Two-electron density-matrix bounds for CCl₂⁻, (7e, 6o)

The model geometry is C2v, with these bond lengths in Å: each C–Cl 1.89. Angle: Cl1–C–Cl2 104°. H is the Coulomb Hamiltonian of 7 electrons in the 6 natural orbitals of a ²B₁ CASSCF/cc-pVDZ solution, with 17 inner orbitals (8 a₁, 2 a₂, 1 b₁, 6 b₂) kept full. This finite model is defined by its integrals in double precision, and its lower bounds say nothing about the continuum.

Orbitals (C2v labels; main atomic weights):
1 (b₁): π(C–Cl); Cl 3p 94%
2 (b₂): σ(C–Cl); Cl 3p 72%, C 2p 26%
3 (a₁): σ(C–Cl); Cl 3p 64%, C 2p 34%
4 (b₁): C 2pπ
5 (a₁): σ*(C–Cl); C 2p 51%, Cl 3p 31%
6 (b₂): σ*(C–Cl); C 2p 63%, Cl 3p 25%

The determinant Φ with occupations |222100⟩ and unpaired spins up lies at −956.8049 hartree. E is H's lowest doublet eigenvalue, in millihartree (mEh) from there, and −E will be called the correlation energy. How closely does each positivity condition bound E, and what does it forbid?

Energy bounds are rounded outwards (lower ones down, upper ones up). The gaps and percentages that follow come from the printed numbers, and are rounded down where marked ≥.

⟨H⟩ is linear in the one- and two-electron density matrices (the moments), so its minimum under conditions that every state obeys is a lower bound, here certified in interval arithmetic. The minimizing moments are called the optimum. With annihilators a, occupations n = a†a and their total N, ⟨B†B⟩ ≥ 0 for any linear combination B of monomials aa (D), a†a† (Q) or a†a (G). For aaa (T1) or a†aa (T2), the three-electron terms cancel in ⟨B†B + BB†⟩ ≥ 0. With S_z = S = 1/2, the sum rules are ⟨X(N↑ − 4)⟩ = ⟨X(N↓ − 3)⟩ = ⟨XS₊⟩ = 0 for X = 1 or a†a. They fix 6 ↑↑, 12 ↑↓ and 3 ↓↓ electron pairs, and 1, 6 and 3 hole pairs. The 276 distinct moments fill blocks of these sizes.
operators | A₁ | A₂ | B₁ | B₂
D, Q, ΔS_z = 0 | 12 | 8 | 8 | 8
D, Q, ΔS_z = ±1 | 3 | 4 | 4 | 4
G, ΔS_z = 0 | 24 | 16 | 16 | 16
G, ΔS_z = ±1 | 12 | 8 | 8 | 8
T1, ΔS_z = ±1/2 | 22 | 24 | 22 | 22
T1, ΔS_z = ±3/2 | 4 | 8 | 4 | 4
T2, ΔS_z = ±1/2 | 78 | 72 | 78 | 78
T2, ΔS_z = ±3/2 | 22 | 24 | 22 | 22

H couples Φ by V = 140 mEh to a function with occupations |211111⟩ that lies Δ = 1304 above it, so those two alone reach about Δ/2 − √(V² + Δ²/4) = −15. Full CI (54 ²B₁ functions) gives a state Ψ with the leading weights |222100⟩ 0.963, |211111⟩ 0.013, |220120⟩ 0.0079, |202102⟩ 0.0047, |221110⟩ 0.0026, |202120⟩ 0.0020 and occupations 1.996, 1.970, 1.964, 1.004, 0.038, 0.028. Ψ proves E ≤ −40.5355 and is numerically exact, so a lower bound's gap to that is its own slack. Among cheaper upper bounds, CISD (23 functions) gives −39.01, CISDT (44 functions) gives −40.07 and CISDTQ (53 functions) gives −40.508, with excitations counted by orbital occupations.

In the ladder, Pauli caps each spin orbital at one electron. An eigenvalue is the least value of a condition's mean square over B with coefficients of norm 1, and the last column has those below −10⁻⁵ of the next two conditions, at each optimum.
conditions | E ≥ | gap | gap over −E | seconds | eigenvalues
D | −2261 | 2220.4645 | 5478% | 0.07 | Q −2.5, G −8.8
D+Pauli | −1513 | 1472.4645 | 3633% | 0.06 | Q −1.0, G −4.4
DQ | −126.2 | 85.6645 | 211% | 0.09 | G −0.45, T1 −0.12
DG | −42.498 | 1.9625 | 4.8% | 0.1 | Q −0.012, T1 −0.010
DQG | −41.819 | 1.2835 | 3.2% | 0.2 | T1 −0.0021, T2 −0.0028
DQG+T1 | −41.001 | 0.4655 | 1.1% | 0.3 | T2 −0.00045
DQG+T2 | −40.5897 | 0.0542 | 0.13% | 1.3 | –
DQG+T1+T2 | −40.5889 | 0.0534 | 0.13% | 1.1 | –

D alone lets orbital 2 [σ(C–Cl)] hold 3.39 electrons, and Pauli closes 34% of the D gap.

The D+Pauli optimum violates Q, for example on orbitals 1 [π(C–Cl)] and 2 [σ(C–Cl)]. For B = a†₁↑a†₂↑, B†B = (1−n₁↑)(1−n₂↑) = 1 − n₁↑ − n₂↑ + n₁↑n₂↑ has the rounded mean 0.000 in Ψ, but −0.890 in that optimum. In all, Q closes 94% of the D+Pauli gap. Imposing this inequality alone gives E ≥ −1457, or 4.0% of the gain from Q. All of Q on these 2 orbitals gives E ≥ −1385, or 9.2% of that gain.

The DQ optimum violates G, for example on orbitals 2, 3 [σ(C–Cl)] and 5, 6 [σ*(C–Cl)]. Take B₁ = a†₆↓a₂↓, B₂ = a†₆↑a₂↑ and B₃ = a†₃↓a₅↓.
rounded mean of | Ψ | DQ
B₁†B₁ = n₂↓(1−n₆↓) = n₂↓ − n₂↓n₆↓ | 0.982 | 0.953
B₂†B₂ = n₂↑(1−n₆↑) = n₂↑ − n₂↑n₆↑ | 0.981 | 0.953
B₃†B₃ = (1−n₃↓)n₅↓ = n₅↓ − n₃↓n₅↓ | 0.014 | 0.046
B₁†B₂ = a†₂↓a₆↓a†₆↑a₂↑ = −a†₂↓a†₆↑a₆↓a₂↑ | 0.003 | 0.001
B₁†B₃ = a†₂↓a₆↓a†₃↓a₅↓ = −a†₂↓a†₃↓a₆↓a₅↓ | −0.019 | −0.209
B₂†B₃ = a†₂↑a₆↑a†₃↓a₅↓ = −a†₂↑a†₃↓a₆↑a₅↓ | −0.064 | −0.210
For B = B₁ + B₂ + 4B₃, the last column gives ⟨B†B⟩ = 0.953 + 0.953 + 16×0.046 + 2×0.001 − 8×0.209 − 8×0.210 = −0.708, against 1.529 in Ψ. In all, G closes 99% of the DQ gap. Imposing this 3×3 block alone gives E ≥ −118.8, or 8.8% of the gain from G. All of G on these 4 orbitals gives E ≥ −73.3, or 63% of that gain.

The DG optimum violates Q, for example on orbitals 3 [σ(C–Cl)] and 5 [σ*(C–Cl)]. Take B₁ = a†₅↑a†₅↓ and B₂ = a†₃↑a†₃↓.
rounded mean of | Ψ | DG
B₁†B₁ = (1−n₅↑)(1−n₅↓) = 1 − n₅↑ − n₅↓ + n₅↑n₅↓ | 0.9719 | 0.9741
B₂†B₂ = (1−n₃↑)(1−n₃↓) = 1 − n₃↑ − n₃↓ + n₃↑n₃↓ | 0.0092 | 0.0078
B₁†B₂ = a₅↓a₅↑a†₃↑a†₃↓ = a†₃↑a†₃↓a₅↓a₅↑ | −0.0885 | −0.1048
In the last column the cross term's size exceeds the Cauchy–Schwarz limit √(0.9741×0.0078) = 0.0872. For B = B₁ + 7B₂, ⟨B†B⟩ = 0.9741 + 49×0.0078 − 14×0.1048 = −0.1109, against 0.1837 in Ψ. In all, Q closes 35% of the DG gap. Imposing this 2×2 block alone gives E ≥ −42.456, or 6.2% of the gain from Q. All of Q on these 2 orbitals gives E ≥ −42.454, or 6.5% of that gain.

The DQG optimum violates T1, for example on orbitals 2 [σ(C–Cl)] and 5, 6 [σ*(C–Cl)]. Take B₁ = a₅↓a₅↑a₂↓ and B₂ = a₆↓a₆↑a₂↓ (braces are anticommutators).
rounded mean of | Ψ | DQG
{B₁†, B₁} = n₂↓n₅↑n₅↓ + (1−n₂↓)(1−n₅↑)(1−n₅↓) = 1 − n₂↓ − n₅↑ − n₅↓ + n₂↓n₅↑ + n₂↓n₅↓ + n₅↑n₅↓ | 0.0146 | 0.0165
{B₂†, B₂} = n₂↓n₆↑n₆↓ + (1−n₂↓)(1−n₆↑)(1−n₆↓) | 0.0030 | 0.0018
{B₁†, B₂} = [n₂↓ + (1−n₂↓)]a†₅↑a†₅↓a₆↓a₆↑ = a†₅↑a†₅↓a₆↓a₆↑ | 0.0059 | 0.0069
In the last column the cross term's size exceeds the Cauchy–Schwarz limit √(0.0165×0.0018) = 0.0054. For B = B₁ − 2B₂, ⟨B†B + BB†⟩ = 0.0165 + 4×0.0018 − 4×0.0069 = −0.0039, against 0.0030 in Ψ. In all, T1 closes 64% of the DQG gap. Imposing this 2×2 block alone gives E ≥ −41.787, or 3.9% of the gain from T1. All of T1 on these 3 orbitals gives E ≥ −41.777, or 5.1% of that gain.

The DQG optimum violates T2, for example on orbitals 1 [π(C–Cl)], 2, 3 [σ(C–Cl)], 4 [C 2pπ] and 5, 6 [σ*(C–Cl)]. Take B₁ = a†₄↑a₆↓a₃↑, B₂ = a†₁↓a₅↓a₂↓ and B₃ = a†₄↓a₆↓a₅↓, with {B₁†, B₂} = 0.
rounded mean of | Ψ | DQG
{B₁†, B₁} = n₃↑(1−n₄↑)n₆↓ + (1−n₃↑)n₄↑(1−n₆↓) = n₄↑ − n₃↑n₄↑ + n₃↑n₆↓ − n₄↑n₆↓ | 0.0120 | 0.0146
{B₂†, B₂} = (1−n₁↓)n₂↓n₅↓ + n₁↓(1−n₂↓)(1−n₅↓) | 0.0110 | 0.0113
{B₃†, B₃} = (1−n₄↓)n₅↓n₆↓ + n₄↓(1−n₅↓)(1−n₆↓) | 0.0055 | 0.0025
{B₁†, B₃} = [n₆↓ + (1−n₆↓)]a†₃↑a†₄↓a₅↓a₄↑ = a†₃↑a†₄↓a₅↓a₄↑ | −0.0051 | −0.0060
{B₂†, B₃} = −[n₅↓ + (1−n₅↓)]a†₂↓a†₄↓a₆↓a₁↓ = −a†₂↓a†₄↓a₆↓a₁↓ | 0.0049 | 0.0054
For B = B₁ − B₂ + 2B₃, the last column gives ⟨B†B + BB†⟩ = 0.0146 + 0.0113 + 4×0.0025 − 4×0.0060 − 4×0.0054 = −0.0097, against 0.0050 in Ψ. In all, T2 closes 96% of the DQG gap. Imposing this 3×3 block alone gives E ≥ −41.762, or 4.6% of the gain from T2.

The DQG+T1 optimum violates T2, for example on orbitals 1 [π(C–Cl)], 2, 3 [σ(C–Cl)], 4 [C 2pπ] and 5, 6 [σ*(C–Cl)]. Take B₁ = a†₅↑a₃↓a₂↓, B₂ = a†₆↑a₆↓a₂↓, B₃ = a†₃↑a₃↓a₂↓ and B₄ = a†₄↑a₂↓a₁↓.
rounded mean of | Ψ | DQG+T1
{B₁†, B₁} = n₂↓n₃↓(1−n₅↑) + (1−n₂↓)(1−n₃↓)n₅↑ = n₅↑ + n₂↓n₃↓ − n₂↓n₅↑ − n₃↓n₅↑ | 0.964720 | 0.963787
{B₂†, B₂} = n₂↓(1−n₆↑)n₆↓ + (1−n₂↓)n₆↑(1−n₆↓) | 0.004841 | 0.005048
{B₃†, B₃} = n₂↓(1−n₃↑)n₃↓ + (1−n₂↓)n₃↑(1−n₃↓) | 0.002624 | 0.002666
{B₄†, B₄} = n₁↓n₂↓(1−n₄↑) + (1−n₁↓)(1−n₂↓)n₄↑ | 0.002503 | 0.002497
{B₁†, B₂} = [n₂↓ + (1−n₂↓)]a†₃↓a†₆↑a₆↓a₅↑ = a†₃↓a†₆↑a₆↓a₅↑ | 0.000484 | 0.000418
{B₁†, B₃} = −[n₂↓n₃↓ − (1−n₂↓)(1−n₃↓)]a†₃↑a₅↑ = (1 − n₂↓ − n₃↓)a†₃↑a₅↑ | −0.021613 | −0.022322
{B₁†, B₄} = [n₂↓ + (1−n₂↓)]a†₃↓a†₄↑a₅↑a₁↓ = a†₃↓a†₄↑a₅↑a₁↓ | 0.000156 | 0.000161
{B₂†, B₃} = [n₂↓ + (1−n₂↓)]a†₃↑a†₆↓a₆↑a₃↓ = a†₃↑a†₆↓a₆↑a₃↓ | 0.001817 | 0.001992
{B₂†, B₄} = −[n₂↓ + (1−n₂↓)]a†₄↑a†₆↓a₆↑a₁↓ = −a†₄↑a†₆↓a₆↑a₁↓ | −0.000803 | −0.000844
{B₃†, B₄} = [n₂↓ + (1−n₂↓)]a†₃↓a†₄↑a₃↑a₁↓ = a†₃↓a†₄↑a₃↑a₁↓ | 0.001408 | 0.001500
For B = B₁ − 18B₂ + 35B₃ − 27B₄, the last column gives ⟨B†B + BB†⟩ = 0.963787 + 324×0.005048 + 1225×0.002666 + 729×0.002497 − 36×0.000418 − 70×0.022322 − 54×0.000161 − 1260×0.001992 − 972×0.000844 − 1890×0.001500 = −0.066068, against 0.302477 in Ψ. In all, T2 closes 89% of the DQG+T1 gap. Imposing this 4×4 block alone gains next to nothing.

The optima's moments, here and above, are uncertified. In this selection, n with no arrow counts both spins, and S is an orbital's spin.
rounded mean of | Ψ | DQG+T1+T2 | DQG+T1 | DQG | DQ
n₁ | 1.996 | 1.996 | 1.996 | 1.995 | 1.926
n₂ | 1.970 | 1.970 | 1.969 | 1.969 | 1.907
n₃ | 1.964 | 1.964 | 1.963 | 1.962 | 1.908
n₄ | 1.004 | 1.004 | 1.004 | 1.002 | 1.073
n₅ | 0.038 | 0.039 | 0.040 | 0.041 | 0.094
n₆ | 0.028 | 0.028 | 0.029 | 0.031 | 0.093
a†₅↑a†₅↓a₃↓a₃↑ | −0.088 | −0.089 | −0.090 | −0.099 | −0.207
a†₆↑a†₆↓a₂↓a₂↑ | −0.069 | −0.069 | −0.070 | −0.080 | −0.206
a†₅↑a†₅↓a₂↓a₂↑ | −0.045 | −0.044 | −0.044 | −0.041 | −0.022
S₂·S₃ | −0.008 | −0.009 | −0.009 | −0.007 | −0.001
S₂·S₆ | −0.005 | −0.005 | −0.005 | −0.004 | −0.002

So −40.5889 ≤ E ≤ −40.5355. CISD provably holds at least 39.01/41.819 ≥ 93.2% of the correlation energy by DQG, and 39.01/40.5889 ≥ 96.1% by DQG+T1+T2.